Raising a lower bound a few operators at a time: 6 electrons in 5 orbitals of thionyl imide

Thionyl imide (HNOS, SMILES N=S=O). Bond lengths in Å: N–S 1.52; S–O 1.44. We keep 6 electrons in 5 localized RHF/6-31G orbitals, and freeze the other 26. Filled in the mean field: 1 = σ(S–O), 2 = π(N–S), 3 = p(O). Empty: 4 = π*(N–S–O), 5 = σ*(S–O).

Let a_p and b_p remove an up and a down electron from orbital p, and E_pq = a_p†a_q + b_p†b_q. Then H = Σ h_pq E_pq + ½ Σ (pq|rs) (E_pq E_rs − δ_qr E_ps) is defined by these rounded integrals, with h_pq = h_qp and (pq|rs) = (qp|rs) = (rs|pq). Any others are set to zero. That can drop small repulsion integrals, apart from their mean field, which we add to h. With that and the rounding, this H is only a model of the active space. Energies are in millihartree.
h11 = −3699, h22 = −2170, h33 = −2769, h44 = −2097, h55 = −2307, h15 = 276, h23 = −168, h24 = 168, h34 = −256
(11|11) = 781, (11|22) = 326, (11|33) = 579, (11|44) = 401, (11|55) = 618, (22|22) = 454, (22|33) = 279, (22|44) = 417, (22|55) = 326, (33|33) = 611, (33|44) = 374, (33|55) = 502, (44|44) = 426, (44|55) = 386, (55|55) = 544
(12|12) = 9, (13|13) = 54, (14|14) = 12, (15|15) = 152, (23|23) = 24, (24|24) = 128, (25|25) = 11, (34|34) = 106, (35|35) = 23, (45|45) = 19
(11|15) = −112, (11|23) = 39, (11|24) = −73, (11|34) = 99, (22|15) = 47, (22|23) = −17, (22|24) = 57, (22|34) = −70, (33|15) = −132, (33|23) = 13, (33|24) = −41, (33|34) = 152, (44|15) = 2, (44|23) = −6, (44|24) = 27, (44|34) = −16, (55|15) = −83, (55|23) = 28, (55|24) = −59, (55|34) = 73
(12|13) = 13, (12|14) = −6, (12|25) = 9, (12|35) = 5, (12|45) = −10, (13|14) = 7, (13|25) = 12, (13|35) = −16, (13|45) = −26, (14|25) = −7, (14|35) = −15, (14|45) = 3, (15|23) = 13, (15|24) = −12, (15|34) = −93, (23|24) = −53, (23|34) = 3, (24|34) = −27, (25|35) = 5, (25|45) = −11, (35|45) = 3

E₀ is the lowest energy of this finite-basis H for N↑ = 3 up and N↓ = 3 down electrons. Write u_p = a_p†a_p and d_p = b_p†b_p for the occupations. ⟨H⟩ is linear in the moments, the expectation values of normal-ordered products, which make up the reduced density matrices (RDMs). As H is real, we can take the state to be real, so that a product and its adjoint have the same moment. We also average every state over exchanging up and down, so that ⟨d1⟩ = ⟨u1⟩ and so on. Minimizing ⟨H⟩ over all values of the moments that meet a chosen set of necessary conditions is a semidefinite program, and gives a lower bound (the variational 2-RDM method, or bootstrap).

The N-representability conditions that we impose are:
- Sum rules: ⟨(N↑ − 3)X⟩ = ⟨(N↓ − 3)X⟩ = 0, where X is 1, a_p†a_q or b_p†b_q.
- Box bounds: a product of occupations has a moment between 0 and 1, and any other moment is within ±0.5.
- ⟨A†A⟩ ≥ 0 for each single operator A that is a product of one or two creators or annihilators.
- The square O†O has ⟨O†O⟩ ≥ 0 for every real combination O of the operators in a chosen basis, so that their moment matrix ⟨A†B⟩ is positive semidefinite. It has a block for each way of changing N↑ and N↓, up to exchanging them: a†a (with b†b and 1), a†b, aa, ba, a†a†, a†b†, a and a†. Complete blocks give the P (pair), Q (hole pair) and G (particle–hole) conditions.

This H is small enough to diagonalize, so we do that first. To make a trial state, we take the main kets of the exact lowest state, and optimize and round their amplitudes. This trial state, which we don't normalize, gives an upper bound. In its kets, pq creates the singlet pair a_p†b_q† + a_q†b_p†, and pp creates a_p†b_p†.
ψ = 200|11 22 33⟩ − 40|11 33 44⟩ − 30|11 22 44⟩ − 23|11 23 44⟩ − 12|11 22 34⟩ − 12|22 33 55⟩ + 8|15 22 34⟩ − 6|11 24 33⟩ − 4|11 22 55⟩ + 4|15 22 44⟩ − 3|13 22 45⟩ + 3|33 44 55⟩ + 2|15 23 44⟩ − 2|15 33 44⟩ + 2|22 44 55⟩ + |15 24 33⟩
Its energy is U ≈ −10942.216, and its correlation energy, counted from its first ket, is 74. The orbitals hold 1.98, 1.90, 1.92, 0.18 and 0.02 electrons. By the gap we mean U minus the lower bound, and by a gain or loss a rise or fall of the lower bound. We also solve with complete blocks beforehand, and use that bound and E₀ to judge our progress and decide when to stop.

We start with the operators that come nearest to annihilating ψ, those whose ⟨A†A⟩ in ψ is under 0.1 times its average over all states with this number and spin:
Block a†a: a1†a2, a1†a3, a1†a4, a1†a5, a2†a5, a3†a5, a4†a5, u5, b1†b2, b1†b3, b1†b4, b1†b5, b2†b5, b3†b5, b4†b5, d5
Block a†b: a1†b1, a1†b2, a1†b3, a1†b4, a1†b5, a2†b2, a2†b5, a3†b3, a3†b5, a4†b4, a4†b5, a5†b5
Block aa: a5a1, a5a2, a5a3, a5a4
Block ba: b5a1, b5a2, b5a3, b5a4, b1a5, b2a5, b3a5, b4a5, b5a5
Block a†a†: all but a2†a5†, a3†a5† and a4†a5†
Block a†b†: all but a2†b2†, a2†b5†, a3†b3†, a3†b5†, a4†b4†, a4†b5†, a5†b2†, a5†b3†, a5†b4† and a5†b5†
Block a: a5
Block a†: a1†
The bound is then −14077.

At each step we look for single operators or small groups that would rule out the current minimizer, and shortlist them, mainly by cheap estimates that use ψ. We try each candidate by solving again, and keep the one that raises the bound most per operator. Those that we show or work through are picked afterwards: the winner, and a sample that favours large gains and violations. Choices are made before rounding, and ties or very near ties are broken arbitrarily. Gains, losses and computed bounds follow from the rounded gaps, so a very small gain or loss shows as zero. Moments, matrix entries, weights and other diagnostics are each rounded from unrounded values, so they can disagree in the last digits, or show as zero when small. Numbers are computed in floating point unless they are called proved. Proved bounds are rounded outwards, and the windows between them come from the printed numbers, as do percentages. By the minimizer we mean the optimal moments, taken near their analytic centre if they aren't unique.

The dual solution is a certificate: it writes ⟨H⟩ as the bound plus nonnegative terms, such as weighted squares. A term's slack is its value in ψ, so the slacks add up to the gap and show where the bound, or ψ, falls short. In a tight certificate, an operator's square can therefore have a large weight only if the operator nearly annihilates ψ. A certificate's split into squares isn't unique, so squares that we quote in different places can come from different splits.

Step 1. The gap is 3135. We try 30 candidates, and show 12.
Slack in each block or other part of the certificate, leaving out any that rounds to zero: box bounds 3070, single operators 38, a†a 8, a†b 6, ba 2, a†a† 2, a†b† 9.
(a) The minimizer has ⟨d3a1†a5⟩ = 0.5 (0.00 in ψ; coefficient −528 in ⟨H⟩, counting every term with this moment), ⟨a1†a5⟩ = −0.25 (−0.01 in ψ; coefficient 1104 in ⟨H⟩), ⟨u1⟩ = 1.00, ⟨u3⟩ = 0.76, ⟨u5⟩ = 0.27, ⟨u1d3⟩ = 0.76 and ⟨u3d5⟩ = 0.04. For O = a3†b1† − a3†b5†,
⟨O†O⟩ = [1 − ⟨u1⟩ − ⟨u3⟩ + ⟨u1d3⟩] + [1 − ⟨u3⟩ − ⟨u5⟩ + ⟨u3d5⟩] − 2[⟨d3a1†a5⟩ − ⟨a1†a5⟩] = 0.00 + 0.01 − 1.50 = −1.49, against 0.03 in ψ.
Adding a3†b5† would constrain ⟨a1†b4†b3a5⟩, ⟨d3a1†a5⟩, ⟨a1†b4†b5a3⟩, ⟨a1†b2†b3a5⟩ and ⟨a1†b2†b5a3⟩, whose box-bound terms have slack 189 + 102 + 52 + 26 + 24 = 393. It gains 682.
(b) For O = a1†b3† − a5†b3†,
⟨O†O⟩ = [1 − ⟨u1⟩ − ⟨u3⟩ + ⟨u1d3⟩] + [1 − ⟨u3⟩ − ⟨u5⟩ + ⟨u3d5⟩] − 2[⟨d3a1†a5⟩ − ⟨a1†a5⟩] = 0.00 + 0.01 − 1.50 = −1.49, against 0.03 in ψ.
Adding a5†b3† would constrain ⟨a1†b4†b3a5⟩, ⟨d3a1†a5⟩, ⟨a1†b4†b5a3⟩, ⟨a1†b2†b3a5⟩ and ⟨a1†b2†b5a3⟩, whose box-bound terms have slack 189 + 102 + 52 + 26 + 24 = 393. It gains 682.
(c) The minimizer has ⟨d3a3†a4⟩ = −0.5 (−0.06 in ψ; coefficient 608 in ⟨H⟩), ⟨a3†a4⟩ = 0.28 (−0.05 in ψ; coefficient −1024 in ⟨H⟩), ⟨u3d3⟩ = 0.53 (0.94 in ψ), ⟨u4⟩ = 0.29, ⟨u3d4⟩ = 0.28 and ⟨a3†b4†b3a4⟩ = −0.23. For O = a3†b3† + 0.7 a3†b4† + 0.7 a4†b3†,
⟨O†O⟩ = [1 − 2⟨u3⟩ + ⟨u3d3⟩] + 0.98[1 − ⟨u3⟩ − ⟨u4⟩ + ⟨u3d4⟩] + 2.8[⟨d3a3†a4⟩ − ⟨a3†a4⟩] + 0.98⟨a3†b4†b3a4⟩ = 0.01 + 0.23 − 2.18 − 0.23 = −2.17, against 0.01 in ψ.
Adding a3†b3† would constrain ⟨a2†a3⟩, ⟨a1†b1†b3a3⟩, ⟨d3a3†a4⟩ and ⟨a2†b4†b3a3⟩, whose box-bound terms have slack 120 + 54 + 22 + 6 = 202. It gains 537.
Gains from other candidates: u2 → 294; a3†a4 → 317; a4†a3 → 305; d2 → 294; b3†b4 → 317; a3†b4 → 461; b1a4 → 349; a3†a5† → 479; a2†b2† → 205.
We keep a3†b5†, which puts a pair into p(O) and σ*(S–O). The new certificate has a3†b5† in the square of a3†b1† + 0.69 a4†b1† − 0.52 a3†b5† + 0.19 a1†b4† + …, with weight 511, and its cross terms with a3†b5† supply all of the coefficient −528 of ⟨d3a1†a5⟩ in ⟨H⟩.

Step 2. The gap is 2453. We try 31 candidates, and show 12.
Terms with most slack, taking at most one from each block: 600(0.5 − ⟨d4a3†a4⟩) has 296; 396(0.5 − ⟨u3a1†a5⟩) has 199.
(a) The minimizer has ⟨a1†b3†b5a4⟩ = 0.5 (0.01 in ψ; coefficient −60 in ⟨H⟩), ⟨a1†a3†a5a4⟩ = −0.5 (−0.04 in ψ; coefficient 312 in ⟨H⟩), ⟨u1u4⟩ = 0.22 (0.09 in ψ), ⟨u3⟩ = 0.77, ⟨u4⟩ = 0.23, ⟨u3u5⟩ = 0.07 and ⟨a1†b4†b1a4⟩ = 0.00. For O = a1†a4 − b1†b4 − 0.9 b5†b3,
⟨O†O⟩ = 2[⟨u4⟩ − ⟨u1u4⟩] + 0.81[⟨u3⟩ − ⟨u3u5⟩] − 2⟨a1†b4†b1a4⟩ − 1.8⟨a1†b3†b5a4⟩ + 1.8⟨a1†a3†a5a4⟩ = 0.02 + 0.57 + 0.00 − 0.90 − 0.90 = −1.21, against 0.69 in ψ.
Adding b5†b3 would constrain ⟨u3a1†a5⟩, ⟨a1†a3†a5a4⟩, ⟨a1†b3†b5a4⟩, ⟨a3†b3†b5a5⟩ and 4 more, whose box-bound terms have slack 199 + 145 + 29 + 22 + 42 = 437. It gains 378.
(b) The minimizer has ⟨d3a3†a4⟩ = −0.5 (−0.06 in ψ; coefficient 608 in ⟨H⟩), ⟨a3†a4⟩ = 0.30 (−0.05 in ψ; coefficient −1024 in ⟨H⟩), ⟨u3d3⟩ = 0.54 (0.94 in ψ), ⟨u3d4⟩ = 0.16 and ⟨a3†b4†b3a4⟩ = −0.16. For O = a3†b3† + 0.7 a3†b4† + 0.7 a4†b3†,
⟨O†O⟩ = [1 − 2⟨u3⟩ + ⟨u3d3⟩] + 0.98[1 − ⟨u3⟩ − ⟨u4⟩ + ⟨u3d4⟩] + 2.8[⟨d3a3†a4⟩ − ⟨a3†a4⟩] + 0.98⟨a3†b4†b3a4⟩ = 0.00 + 0.16 − 2.24 − 0.16 = −2.24, against 0.01 in ψ.
Adding a3†b3† would constrain ⟨a2†a3⟩, ⟨a1†b1†b3a3⟩, ⟨d3a3†a4⟩ and ⟨a2†b4†b3a3⟩, whose box-bound terms have slack 122 + 54 + 32 + 6 = 214. It gains 545.
(c) The minimizer has ⟨u3a1†a5⟩ = 0.5 (0.00 in ψ; coefficient −464 in ⟨H⟩), ⟨a1†a5⟩ = −0.25 (−0.01 in ψ; coefficient 1104 in ⟨H⟩), ⟨u1⟩ = 0.99, ⟨u5⟩ = 0.30 and ⟨u1u3⟩ = 0.76. For O = a1†a3† + a3†a5†,
⟨O†O⟩ = [1 − ⟨u1⟩ − ⟨u3⟩ + ⟨u1u3⟩] + [1 − ⟨u3⟩ − ⟨u5⟩ + ⟨u3u5⟩] + 2[⟨a1†a5⟩ − ⟨u3a1†a5⟩] = 0.00 + 0.00 − 1.50 = −1.50, against 0.03 in ψ.
Adding a3†a5† would constrain ⟨u3a1†a5⟩ and ⟨a1†a4†a5a3⟩, whose box-bound terms have slack 199 + 137 = 336. It gains 351.
Gains from other candidates: u2, a4†a3 and b3†b4 → 755; a2†a4 and b2†b4 → 27; a3†a1 → 196; a4†a3 → 286; b4†b3 → 286; a2†b4 → 99; a3†b4 → 381; a2†b2† → 209; a2†b5† → 232.
We keep a3†b3†, which puts a pair into p(O). The new certificate has a3†b3† in the square of a3†b3† + 0.39 a3†b4† + 0.39 a4†b3† + 0.13 a1†b1† + …, with weight 429, and its cross terms with a3†b3† supply −672 of the coefficient −1024 of ⟨a3†a4⟩ in ⟨H⟩.

Step 3. The gap is 1908. We try 31 candidates, and show 12.
(a) The minimizer has ⟨u3a1†a5⟩ = 0.5 (0.00 in ψ; coefficient −464 in ⟨H⟩), ⟨a1†a5⟩ = −0.25 (−0.01 in ψ; coefficient 1104 in ⟨H⟩), ⟨u1⟩ = 1.00, ⟨u3⟩ = 0.78, ⟨u5⟩ = 0.25, ⟨u1u3⟩ = 0.78 and ⟨u3u5⟩ = 0.03. For O = a1†a3† + a3†a5†,
⟨O†O⟩ = [1 − ⟨u1⟩ − ⟨u3⟩ + ⟨u1u3⟩] + [1 − ⟨u3⟩ − ⟨u5⟩ + ⟨u3u5⟩] + 2[⟨a1†a5⟩ − ⟨u3a1†a5⟩] = 0.00 + 0.00 − 1.50 = −1.50, against 0.03 in ψ.
Adding a3†a5† would constrain ⟨u3a1†a5⟩, ⟨a1†a4†a5a3⟩ and ⟨a1†a2†a5a3⟩, whose box-bound terms have slack 199 + 137 + 2 = 338. It gains 352.
(b) The minimizer has ⟨a1†b3†b5a4⟩ = 0.5 (0.01 in ψ; coefficient −60 in ⟨H⟩), ⟨a1†a3†a5a4⟩ = −0.5 (−0.04 in ψ; coefficient 312 in ⟨H⟩), ⟨u4⟩ = 0.15, ⟨u1u4⟩ = 0.15 and ⟨a1†b4†b1a4⟩ = 0.00. For O = a1†a4 − b1†b4 + 0.9 a5†a3,
⟨O†O⟩ = 2[⟨u4⟩ − ⟨u1u4⟩] + 0.81[⟨u3⟩ − ⟨u3u5⟩] − 2⟨a1†b4†b1a4⟩ + 1.8⟨a1†a3†a5a4⟩ − 1.8⟨a1†b3†b5a4⟩ = 0.00 + 0.61 + 0.00 − 0.90 − 0.90 = −1.19, against 0.69 in ψ.
Adding a5†a3 would constrain ⟨u3a1†a5⟩, ⟨a1†a3†a5a4⟩, ⟨a1†b3†b5a4⟩, ⟨a3†b3†b5a5⟩ and 4 more, whose box-bound terms have slack 199 + 145 + 29 + 22 + 42 = 437. It gains 384.
(c) For O = a1†a4 − b1†b4 − 0.9 b5†b3,
⟨O†O⟩ = 2[⟨u4⟩ − ⟨u1u4⟩] + 0.81[⟨u3⟩ − ⟨u3u5⟩] − 2⟨a1†b4†b1a4⟩ − 1.8⟨a1†b3†b5a4⟩ + 1.8⟨a1†a3†a5a4⟩ = 0.00 + 0.61 + 0.00 − 0.90 − 0.90 = −1.19, against 0.69 in ψ.
Adding b5†b3 would constrain ⟨u3a1†a5⟩, ⟨a1†a3†a5a4⟩, ⟨a1†b3†b5a4⟩, ⟨a3†b3†b5a5⟩ and 4 more, whose box-bound terms have slack 199 + 145 + 29 + 22 + 42 = 437. It gains 384.
Gains from other candidates: a2†a1 → 67; a2†a3 and b4†b2 → 102; a4†a3 → 282; a5†a4 → 227; b4†b3 → 282; a2†b4 → 84; a5†b1 → 153; b3a1 and b1a3 → 129; a2†b2† → 273.
We keep a5†a3, which moves an electron from p(O) to σ*(S–O). The new certificate has a5†a3 in the square of a1†a3 + 0.79 a1†a4 + 0.35 a5†a3 − 0.15 b1†b4 + …, with weight 566, and its cross terms with a5†a3 supply −396 of the coefficient −464 of ⟨u3a1†a5⟩ in ⟨H⟩.

Step 4. The gap is 1524. We try 29 candidates, and show 9.
Slack by part: box bounds 1408, single operators 25, a†a 63, a†b 6, ba 1, a†a† 3, a†b† 18.
Terms with most slack: 372(0.5 − ⟨a1†b3†b4a5⟩) has 168; 268(0.5 + ⟨a1†a4†a5a3⟩) has 137; 304(0.5 + ⟨a1†b1†b5a5⟩) has 134.
(a) The minimizer has ⟨a1†b4†b5a2⟩ = 0.5 (0.00 in ψ; coefficient −40 in ⟨H⟩), ⟨a1†a4†a5a2⟩ = −0.5 (0.00 in ψ; coefficient 8 in ⟨H⟩), ⟨u2⟩ = 0.88, ⟨u4⟩ = 0.14, ⟨u1u2⟩ = 0.84, ⟨u4u5⟩ = 0.06 and ⟨a1†b2†b1a2⟩ = 0.02. For O = a5†a4 + 0.7 a1†a2 − 0.7 b1†b2,
⟨O†O⟩ = [⟨u4⟩ − ⟨u4u5⟩] + 0.98[⟨u2⟩ − ⟨u1u2⟩] + 1.4⟨a1†a4†a5a2⟩ − 1.4⟨a1†b4†b5a2⟩ − 0.98⟨a1†b2†b1a2⟩ = 0.08 + 0.04 − 0.70 − 0.70 − 0.02 = −1.30, against 0.09 in ψ.
Adding a5†a4 would constrain ⟨a1†a4†a5a3⟩, ⟨u4a1†a5⟩, ⟨a2†b4†b5a5⟩, ⟨a1†b4†b5a2⟩ and 2 more, whose box-bound terms have slack 137 + 32 + 22 + 20 + 23 = 234. It gains 201.
(b) The minimizer has ⟨a1†a4†a5a3⟩ = −0.5 (0.01 in ψ; coefficient 268 in ⟨H⟩), ⟨u5⟩ = 0.24, ⟨u1u5⟩ = 0.22 and ⟨u3u4⟩ = 0.10. For O = b1†b5 − b3†b4,
⟨O†O⟩ = [⟨u5⟩ − ⟨u1u5⟩] + [⟨u4⟩ − ⟨u3u4⟩] + 2⟨a1†a4†a5a3⟩ = 0.02 + 0.04 − 1.00 = −0.94, against 0.069 in ψ.
Adding b3†b4 would constrain ⟨a1†a4†a5a3⟩, whose box-bound term has slack 137. It gains 133.
(c) The minimizer has ⟨d2a2†a4⟩ = −0.46 (−0.03 in ψ; coefficient 228 in ⟨H⟩), ⟨a2†a4⟩ = 0.27 (−0.03 in ψ; coefficient 672 in ⟨H⟩), ⟨u2d2⟩ = 0.76, ⟨u2d4⟩ = 0.06 and ⟨a2†b4†b2a4⟩ = −0.04. For O = a2†b2† + 0.7 a2†b4† + 0.7 a4†b2†,
⟨O†O⟩ = [1 − 2⟨u2⟩ + ⟨u2d2⟩] + 0.98[1 − ⟨u2⟩ − ⟨u4⟩ + ⟨u2d4⟩] + 2.8[⟨d2a2†a4⟩ − ⟨a2†a4⟩] + 0.98⟨a2†b4†b2a4⟩ = 0.00 + 0.04 − 2.04 − 0.04 = −2.04, against 0.02 in ψ.
Adding a2†b2† would constrain ⟨a2†a3⟩, ⟨a2†b2†b4a3⟩, ⟨a2†b2†b3a3⟩ and ⟨a1†b1†b2a2⟩, whose box-bound terms have slack 114 + 108 + 25 + 9 = 256. It gains 286.
Gains from other candidates: d2 → 153; b2†b3 and d4 → 153; a2†b1, a5†b2 and a5†b4 → 208; a2†b4 → 91; b2a4 and b4a4 → 95; a3†a5† → 218.
We keep a2†b2†, which puts a pair into π(N–S). The new certificate has a2†b2† in the square of a2†b2† − 0.19 a3†b4† − 0.19 a4†b3† + 0.18 a2†b3† + …, with weight 276, and its cross terms with a2†b2† supply all of the coefficient −212 of ⟨a2†b2†b4a3⟩ in ⟨H⟩.

Step 5. The gap is 1238. We try 31 candidates, and show 8.
(a) The minimizer has ⟨a1†b4†b5a2⟩ = 0.5 (0.00 in ψ; coefficient −40 in ⟨H⟩), ⟨u4a1†a5⟩ = −0.5 (−0.01 in ψ; coefficient −4 in ⟨H⟩), ⟨u2⟩ = 0.70, ⟨u4⟩ = 0.31, ⟨u1u2⟩ = 0.67, ⟨u1u4⟩ = 0.27, ⟨u4u5⟩ = 0.09 and ⟨a1†b2†b1a4⟩ = −0.01. For O = b5†b4 − 0.8 a1†a2 − 0.8 b1†b4,
⟨O†O⟩ = [⟨u4⟩ − ⟨u4u5⟩] + 0.64[⟨u2⟩ − ⟨u1u2⟩] + 0.64[⟨u4⟩ − ⟨u1u4⟩] − 1.6⟨a1†b4†b5a2⟩ + 1.6⟨u4a1†a5⟩ + 1.28⟨a1†b2†b1a4⟩ = 0.22 + 0.02 + 0.03 − 0.80 − 0.80 − 0.01 = −1.34, against 0.09 in ψ.
Adding b5†b4 would constrain ⟨a1†a4†a5a3⟩, ⟨u4a1†a5⟩, ⟨a2†b4†b5a5⟩, ⟨a1†b4†b5a2⟩ and 2 more, whose box-bound terms have slack 137 + 32 + 22 + 20 + 23 = 234. It gains 190.
(b) The minimizer has ⟨a3†b3†b4a4⟩ = −0.5 (−0.14 in ψ; coefficient 212 in ⟨H⟩), ⟨u3d3⟩ = 0.15 (0.94 in ψ) and ⟨u4d4⟩ = 0. For O = b4a4 + 0.9 b3a3,
⟨O†O⟩ = ⟨u4d4⟩ + 0.81⟨u3d3⟩ + 1.8⟨a3†b3†b4a4⟩ = 0.00 + 0.12 − 0.90 = −0.78, against 0.60 in ψ.
Adding b3a3 and b4a4 would constrain ⟨a3†b3†b4a4⟩ and ⟨a4†b4†b5a5⟩, whose box-bound terms have slack 77 + 19 = 96. They gain 118, and separately they gain 0 and 19.
(c) The minimizer has ⟨a1†b2†b4a5⟩ = 0.5 (0.01 in ψ; coefficient −48 in ⟨H⟩) and ⟨a1†b3†b4a5⟩ = 0.5 (0.05 in ψ; coefficient −372 in ⟨H⟩). For A = a5†b4†, B = a1†b2† and C = a1†b3†,
⟨A†A⟩ = 1 − ⟨u4⟩ − ⟨u5⟩ + ⟨u4d5⟩ = 0.36
⟨A†B⟩ = ⟨a1†b2†b4a5⟩ = 0.5, ⟨B†B⟩ = 1 − ⟨u1⟩ − ⟨u2⟩ + ⟨u1d2⟩ = 0.02
⟨A†C⟩ = ⟨a1†b3†b4a5⟩ = 0.5, ⟨B†C⟩ = −⟨a2†a3⟩ + ⟨d1a2†a3⟩ = −0.02, ⟨C†C⟩ = 1 − ⟨u1⟩ − ⟨u3⟩ + ⟨u1d3⟩ = 0.02
So O = A − 0.9B − 0.9C has ⟨O†O⟩ = −1.4, against 0.81 in ψ.
Adding a5†b4† would constrain ⟨a1†b3†b4a5⟩, ⟨a1†b2†b4a5⟩ and ⟨a1†b2†b5a4⟩, whose box-bound terms have slack 168 + 24 + 14 = 206. It gains 228.
Gains from other candidates: a5†a2 → 144; a5†a4 → 190; a5†b3 → 201; a2†b5† → 135; a4†b5† → 228.
We keep a5†b4†, which puts a pair into π*(N–S–O) and σ*(S–O).

Step 6. The gap is 1010. We try 31 candidates, and show 13.
Slack by part: box bounds 791, single operators 18, a†a 101, a†b 5, a†a† 2, a†b† 93.
(a) The minimizer has ⟨a1†b4†b5a2⟩ = 0.5 (0.00 in ψ; coefficient −40 in ⟨H⟩), ⟨a1†b4†b2a5⟩ = 0.5 (0.00 in ψ; coefficient −48 in ⟨H⟩), ⟨u1d4⟩ = 0.22, ⟨u2d5⟩ = 0.32 and ⟨a2†b5†b2a5⟩ = −0.01. For O = b4a1 − 0.7 b5a2 − 0.7 b2a5,
⟨O†O⟩ = ⟨u1d4⟩ + 0.98⟨u2d5⟩ − 1.4⟨a1†b4†b5a2⟩ − 1.4⟨a1†b4†b2a5⟩ + 0.98⟨a2†b5†b2a5⟩ = 0.22 + 0.31 − 0.70 − 0.70 − 0.01 = −0.88, against 0.093 in ψ.
Adding b4a1 would constrain ⟨a1†b4†b2a5⟩ and ⟨a1†b4†b5a2⟩, whose box-bound terms have slack 24 + 20 = 44. It gains 49.
(b) The minimizer has ⟨u2⟩ = 0.79, ⟨u4⟩ = 0.27, ⟨u1u2⟩ = 0.71 and ⟨u4u5⟩ = 0.10. For O = a1†a2 − 0.9 b5†b4,
⟨O†O⟩ = [⟨u2⟩ − ⟨u1u2⟩] + 0.81[⟨u4⟩ − ⟨u4u5⟩] − 1.8⟨a1†b4†b5a2⟩ = 0.08 + 0.14 − 0.90 = −0.68, against 0.082 in ψ.
Adding b5†b4 would constrain ⟨a1†a4†a5a3⟩, ⟨u4a1†a5⟩, ⟨a2†b4†b5a5⟩, ⟨a1†b4†b5a2⟩ and 2 more, whose box-bound terms have slack 137 + 32 + 22 + 20 + 23 = 234. It gains 185.
(c) The minimizer has ⟨u5⟩ = 0.49 (0.01 in ψ), ⟨a1†a5⟩ = −0.42 (−0.01 in ψ; coefficient 1104 in ⟨H⟩), ⟨u1⟩ = 0.90, ⟨u1d5⟩ = 0.41, ⟨u5d5⟩ = 0.26, ⟨d5a1†a5⟩ = 0.12 and ⟨a1†b5†b1a5⟩ = −0.02. For O = a5†b5† − 0.8 a1†b5† − 0.8 a5†b1†,
⟨O†O⟩ = [1 − 2⟨u5⟩ + ⟨u5d5⟩] + 1.28[1 − ⟨u1⟩ − ⟨u5⟩ + ⟨u1d5⟩] − 3.2[⟨d5a1†a5⟩ − ⟨a1†a5⟩] + 1.28⟨a1†b5†b1a5⟩ = 0.28 + 0.03 − 1.73 − 0.03 = −1.45, against 1.0 in ψ.
Adding a5†b5† would constrain ⟨a1†b1†b5a5⟩, ⟨a2†b4†b5a5⟩ and ⟨a2†b2†b5a5⟩, whose box-bound terms have slack 134 + 22 + 11 = 167. It gains 230.
Gains from other candidates: the constant → 53; a3†a4 → 125; a5†a4 → 184; b3†b4 → 125; b5†b1 → 121; a5†b1 → 125; a5†b4 → 97; b3a3 and b4a4 → 115; b1a4 → 49; a3†a5† → 218.
We keep a5†b5†, which puts a pair into σ*(S–O). The new certificate has a5†b5† in the square of a1†b1† + 0.31 a5†b5† − 0.21 a1†b5† − 0.21 a5†b1† + …, with weight 495, and its cross terms with a5†b5† supply all of the coefficient 304 of ⟨a1†b1†b5a5⟩ in ⟨H⟩.

In tables, O combines the new operators, and perhaps some already in the basis, so that its square has a negative average at the minimizer.

Step 7. The gap is 780. We try 30 candidates, and show 9.
The off-diagonal moments that lower the minimizer's energy most, relative to ψ, are ⟨a2†a3⟩ = 0.36 (0.03 in ψ; coefficient −672 in ⟨H⟩), ⟨a1†a4†a5a3⟩ = −0.5 (0.01 in ψ; coefficient 268 in ⟨H⟩) and ⟨d3a1†a5⟩ = 0.20 (0.00 in ψ; coefficient −528 in ⟨H⟩).
add | O | ⟨O†O⟩ | in ψ | gain
a5†a4 | a5†a4 + 0.8 a1†a3 − 0.8 b1†b2 | −1.3 | 0.12 | 145
b3†b4 | b1†b5 − 0.9 b3†b4 | −0.78 | 0.059 | 123
b5†b4 | b5†b4 − 0.8 a1†a2 + 0.8 b1†b3 | −1.3 | 0.12 | 143
a2†b1 | a2†b1 + a4†b5 | −0.72 | 0.048 | 43
a2†b4 | a2†b4 + 0.9 a1†b5 | −0.82 | 0.054 | 31
b3a2, b3a3, b4a4 | b4a4 + 0.7 b3a3 − 0.6 b3a2 | −1.2 | 0.54 | 156
a2†a5† | a1†a2† − a2†a5† | −1.1 | 0.05 | 80
a2†b5† | a1†b4† − a2†b5† | −1.0 | 0.06 | 121
a4†b4† | a2†b2† + a4†b4† + 0.9 a3†b3† | −1.4 | 0.40 | 203
We keep a4†b4†, which puts a pair into π*(N–S–O). The new certificate has a4†b4† in the square of a2†b2† + 0.97 a4†b4† + 0.83 a3†b3† − 0.21 a2†b3† + …, with weight 132, and its cross terms with a4†b4† supply all of the coefficient 256 of ⟨a2†b2†b4a4⟩ in ⟨H⟩.

Step 8. The gap is 577. We try 30 candidates, and show 8.
Off the diagonal, the energy is lowered most by ⟨a2†a3⟩ = 0.46 (0.03 in ψ; coefficient −672 in ⟨H⟩), ⟨a2†a4⟩ = −0.32 (−0.03 in ψ; coefficient 672 in ⟨H⟩) and ⟨a1†a4†a5a3⟩ = −0.5 (0.01 in ψ; coefficient 268 in ⟨H⟩).
add | O | ⟨O†O⟩ | in ψ | gain
a2†a3 | a2†a3 + b1†b5 | −0.90 | 0.053 | 27
a3†a4 | a1†a5 − 0.9 a3†a4 | −0.80 | 0.059 | 130
a5†a4 | a5†a4 + 0.7 a1†a2 + 0.7 a1†a4 | −1.3 | 0.09 | 208
b3†b4 | b1†b5 − 0.9 b3†b4 | −0.80 | 0.059 | 130
a2†b1 | a2†b1 + 0.8 a4†b5 − 0.7 a3†b5 | −1.2 | 0.05 | 44
b1a4 | b1a4 − 0.7 b5a2 − 0.7 b2a5 | −1.0 | 0.09 | 47
a2†b5† | a2†b5† + 0.9 a3†b5† | −1.0 | 0.02 | 167
a5†b2† | a5†b2† + 0.7 a1†b3† − 0.7 a1†b4† | −1.4 | 0.05 | 119
We keep a5†a4, which moves an electron from π*(N–S–O) to σ*(S–O).

If a square averages to −v at the minimizer, forcing it up to zero should raise the bound by about kv²/2, where k is its stiffness. A new operator often gains more than that, since it allows other squares too. One extra solve gives the stiffness of every square: 1/k = gᵀ(∇²Φ)⁻¹g, where g is the gradient of that average with respect to the independent moments, and Φ = −μ Σ log det is the interior-point solver's barrier, summed over the blocks and scalar inequalities, at the central path's point with μ = gap/200. These estimates can be a poor guide, so we leave them out at steps where box bounds account for much of the gap.

Step 9. The gap is 369. We try 29 candidates, and show 9.
Slack by part: box bounds 77, single operators 17, a†a 127, a†b 3, ba 2, a†a† 2, a†b† 141.
(a) The minimizer has ⟨a1†b3†b2a5⟩ = −0.5 (0.00 in ψ; coefficient 52 in ⟨H⟩), ⟨u5⟩ = 0.37 (0.01 in ψ), ⟨u1d3⟩ = 0.62 (0.95 in ψ), ⟨u1⟩ = 0.90, ⟨u2⟩ = 0.86, ⟨u3⟩ = 0.66 and ⟨u2d5⟩ = 0.23. For O = a5†b2† + 0.9 a1†b3†,
⟨O†O⟩ = [1 − ⟨u2⟩ − ⟨u5⟩ + ⟨u2d5⟩] + 0.81[1 − ⟨u1⟩ − ⟨u3⟩ + ⟨u1d3⟩] + 1.8⟨a1†b3†b2a5⟩ = 0.00 + 0.05 − 0.90 = −0.85, against 0.047 in ψ.
Adding a5†b2† would give the enlarged matrix the lowest eigenvalue −0.77, whose eigenvector's square has stiffness 1100, which suggests a gain of 326. It gains 70.
(b) The minimizer has ⟨a1†b4†b2a5⟩ = 0.5 (0.00 in ψ; coefficient −48 in ⟨H⟩) and ⟨u1d4⟩ = 0.19. For O = b5a2 − b1a4,
⟨O†O⟩ = ⟨u2d5⟩ + ⟨u1d4⟩ − 2⟨a1†b4†b2a5⟩ = 0.23 + 0.19 − 1.00 = −0.58, against 0.089 in ψ.
Adding b1a4 would give eigenvalue −0.35 and stiffness 1200, so we expect 74. It gains 26.
Gains from other candidates: a2†a3 → 25; b5†b4 → 0; a2†b1 → 42; a3†b2 → 45; a2†a5† and a3†a5† → 125; a2†a5† and a4†a5† → 66; a2†b5† → 116.
We keep a2†b5†, which puts a pair into π(N–S) and σ*(S–O). The new certificate has a2†b5† in the square of a2†b5† + 0.54 a3†b5† + 0.17 a2†b1† + 0.13 a3†b1† + …, with weight 198, and its cross terms with a2†b5† supply −214 of the coefficient −672 of ⟨a2†a3⟩ in ⟨H⟩.

Step 10. The gap is 253.0. We try 31 candidates, and show 12.
(a) The minimizer has ⟨a1†a2†a5a3⟩ = 0.5 (0.00 in ψ; coefficient −4 in ⟨H⟩), ⟨u1⟩ = 0.90, ⟨u2⟩ = 0.94, ⟨u3⟩ = 0.87, ⟨u5⟩ = 0.14, ⟨u1u2⟩ = 0.84 and ⟨u3u5⟩ = 0.01. For O = a1†a2† − a3†a5†,
⟨O†O⟩ = [1 − ⟨u1⟩ − ⟨u2⟩ + ⟨u1u2⟩] + [1 − ⟨u3⟩ − ⟨u5⟩ + ⟨u3u5⟩] − 2⟨a1†a2†a5a3⟩ = 0.00 + 0.00 − 1.00 = −1.00, against 0.04 in ψ.
Adding a3†a5† would give eigenvalue −0.63 and stiffness 43, so we expect 8.5. It gains 114.1.
(b) The minimizer has ⟨u1u3⟩ = 0.77 and ⟨u2u5⟩ = 0.10. For O = b2†b5 − 0.9 b3†b1,
⟨O†O⟩ = [⟨u5⟩ − ⟨u2u5⟩] + 0.81[⟨u1⟩ − ⟨u1u3⟩] − 1.8⟨a1†a2†a5a3⟩ = 0.04 + 0.11 − 0.90 = −0.75, against 0.032 in ψ.
Adding b3†b1 would give eigenvalue −0.54 and stiffness 39, so we expect 5.7. It gains 23.8.
(c) The minimizer has ⟨u2a1†a5⟩ = −0.5 (−0.01 in ψ; coefficient 152 in ⟨H⟩) and ⟨u1u5⟩ = 0.14 (0.00 in ψ). For O = a1†a5 + 0.4 u2,
⟨O†O⟩ = [⟨u5⟩ − ⟨u1u5⟩] + 0.16⟨u2⟩ + 0.8⟨u2a1†a5⟩ = 0.00 + 0.15 − 0.40 = −0.25, against 0.15 in ψ.
Adding u2 would give eigenvalue −0.24 and stiffness 2200, so we expect 63. It gains 38.9.
Gains from other candidates: u3 → 20.3; a4†a2 → 9.5; d2 → 38.9; d2 and d3 → 91.9; b3†b2 → 2.0; b5†b2 → 23.7; a3a1 → 18.8; a2†a5† → 64.9; a4†b5† → 24.2.
We keep a3†a5†, which puts a pair into p(O) and σ*(S–O). The new certificate has a3†a5† in the square of a1†a3† + 0.78 a3†a5† + 0.45 a1†a4† + …, with weight 341, and its cross terms with a3†a5† supply 534 of the coefficient 1104 of ⟨a1†a5⟩ in ⟨H⟩.

Steps 11 to 24, showing only what we keep:
step | gap | add | O | ⟨O†O⟩ | in ψ | gain
11 | 138.9 | a4†a3 | a1†a5 + b1†b5 − 0.4 a4†a3 | −0.13 | 0.10 | 22.5
12 | 116.4 | b4†b3 | a1†a5 + b1†b5 − 0.3 a4†a3 − 0.3 b4†b3 | −0.074 | 0.090 | 18.0
13 | 98.4 | a2†a5†, a4†a5† | a1†a2† − 0.6 a2†a5† + 0.6 a4†a5† | −0.58 | 0.32 | 28.1
14 | 70.3 | a3†a4 | a3†a4 − 0.5 a1†a5 + 0.4 b4†b3 | −0.087 | 0.070 | 16.5
15 | 53.8 | b5†b1 | a1†a5 − 0.7 a3†a4 − 0.3 b4†b3 + 0.2 b5†b1 | −0.034 | 0.041 | 17.5
16 | 36.3 | b2†b3 | a1†a5 + 0.6 b1†b5 + 0.6 b2†b3 − 0.2 b4†b3 − 0.1 a4†a3 + 0.1 b5†b1 | −0.020 | 0.026 | 6.0
17 | 30.3 | a5†a1 | b1†b5 − 0.8 a3†a4 − 0.3 b4†b3 + 0.2 a5†a1 | −0.014 | 0.047 | 5.2
18 | 25.09 | a4†b5† | a2†b1† + 0.9 a2†b5† + 0.7 a3†b5† − 0.2 a4†b5† | −0.027 | 0.025 | 3.28
19 | 21.81 | u3 | a1†a5 − a3†a4 − 0.3 b4†b3 − 0.2 u3 + 0.2 b5†b1 | −0.010 | 0.052 | 2.22
20 | 19.59 | 1 | a1†a5 − 0.4 u3 − 0.4 d5 + 0.1 b5†b1 − 0.06 b4†b3 + 0.4 | −0.0030 | 0.0061 | 3.68
21 | 15.91 | a2†a4, b4†b2 | a1†a5 − a2†a4 − 0.2 b4†b2 + 0.1 b5†b1 | −0.037 | 0.0077 | 4.44
22 | 11.47 | d1 | a2†a4 − 0.66 d1 − 0.6 d5 + 0.2 b4†b2 − 0.1 b4†b3 + 0.7 | −0.0025 | 0.0014 | 2.38
23 | 9.09 | b3†b4 | (no short one found with round coefficients and a sizeable violation) | – | – | 1.79
24 | 7.30 | d2 | b1†b5 + 0.23 d2 − 0.2 u3 + 0.07 a5†a1 − 0.04 a4†a3 − 0.04 b4†b3 | −0.0025 | 0.0024 | 1.08

With 26 operators added, the bound is −10948.44 and the gap is 6.22. We stop here to keep the program small.

To judge what completing one block would gain, we can add up kv²/2 over the negative eigenvectors that it would have at the last minimizer:
block | lowest eigenvalue | Σ kv²/2 | gain
a†a | −0.0061 | 0.86 | 2.85
a†b | −0.0064 | 0.39 | 1.56
aa | 0.0021 | 0 | 0.00
ba | −0.023 | 0.44 | 1.59
a†b† | −0.00089 | 0.10 | 0.16
Completing every block, which gives all of P, Q and G, would leave a gap of 2.440. Adding the T1 and T2 conditions as well, ⟨O†O + OO†⟩ ≥ 0 for every cubic O, would leave 0.694.

To see which of the first 18 choices still matter, we take each out of the final basis in turn:
operators | gain when added | loss if removed now
a3†b5† | 682 | 33.1
a3†b3† | 545 | 109.1
a5†a3 | 384 | 0.11
a2†b2† | 286 | 178.4
a5†b4† | 228 | 1.78
a5†b5† | 230 | 15.69
a4†b4† | 203 | 44.4
a5†a4 | 208 | 13.95
a2†b5† | 116 | 3.44
a3†a5† | 114.1 | 1.27
a4†a3 | 22.5 | 5.77
b4†b3 | 18.0 | 11.22
a2†a5†, a4†a5† | 28.1 | 1.32
a3†a4 | 16.5 | 3.55
b5†b1 | 17.5 | 2.62
b2†b3 | 6.0 | 0.31
a5†a1 | 5.2 | 2.52
a4†b5† | 3.28 | 1.33

A cheaper search takes the candidate with the highest score per operator at each step, without trying the others. Let −v be the lowest eigenvalue that the candidate's block would have at the minimizer, and s the average in ψ of that eigenvector's square. From the same start, each score picks up to 14 operators, and stops sooner if it finds no candidate that fits. These are its picks, and the gap after each:
By the violation v: a3†b3† → 2598; a2†b2† → 2322; a5†a4 → 1911; a5†a2 → 1646; a4†b4† → 1450; a2†b5† → 1271; a3†b5† → 802; a5†a3 → 509; a4†b5† → 337; a5†b5† → 201.4; a3†a5† → 115.9; a2†a5† → 109.0; a3†a4 and b4†b3 → 71.2.
By the relative violation v/(v + s): a3†b3† → 2598; a2†b3 → 2460; a3†b5† → 1775; a2†b5† → 1658; a3†a5† → 1261; a2†a5† → 1151; a2†b2† → 919; b4a2 → 900; b4a3 → 894; b4a4 → 860; a4†b4† → 618; a3†b4 → 614; a3†b2 → 607; a5†b5† → 435.
By their product v²/(v + s): a3†b3† → 2598; a2†b2† → 2322; a5†a4 → 1911; a3†b5† → 1415; a2†b5† → 1215; a4†b4† → 984; a5†a2 → 802; b5†b3 → 509; a4†b5† → 343; a3†a5† → 258.6; a5†b5† → 121.2; a2†a5† → 113.2; a4†a5† → 99.1; a3†b4 → 91.0.
The search above left 70.3 after 14 operators.

The sum-of-squares certificate for the conditions that we chose, rounded to rational numbers and verified in exact arithmetic, proves E₀ ≥ −10948.44. These are some of its main squares:
weight | operator | slack
636 | b1†b5 + 0.57 a1†a5 − 0.33 a3†a4 + 0.52 + … | 0.8
444 | a3†b3† + 0.31 a3†b4† + 0.31 a4†b3† + 0.11 a4†b4† + … | 0.4
397 | a1†a5 − 0.19 a3†a4 − 0.16 u3 + 0.25 + … | 0.2
360 | a2†b2† + 0.23 a4†b4† − 0.17 a3†b4† − 0.17 a4†b3† + … | 0.3
258 | d1 + 0.82 d5 − 0.8 a2†a4 − 1.18 + … | 0.7
180 | a1†a4† − 0.86 a3†a5† − 0.6 a2†a5† + 0.1 a1†a2† + … | 0.2
Since b1†b5 puts an electron into the nearly full σ(S–O), it nearly annihilates ψ, and its square averages to only 0.0084 there.
To see why a3†b3† and a4†b4† go together, note that a3†b3†|11 22 44⟩ = a4†b4†|11 22 33⟩. These kets have amplitudes −30 and 200 in ψ, so they cancel in a3†b3† + 0.15 a4†b4†. Its square averages to 0.0011 in ψ, against 0.021 for a3†b3† alone.
Since a1†a5 puts an electron into the nearly full σ(S–O), it nearly annihilates ψ, and its square averages to only 0.0084 there.

With the trial state, we have proved −10948.44 ≤ E₀ ≤ −10942.21, a window of 6.23, or 8.4% of ψ's correlation energy. Our earlier diagonalization gave E₀ ≈ −10942.85, so the lower bound is off by 5.59 and the upper by 0.64.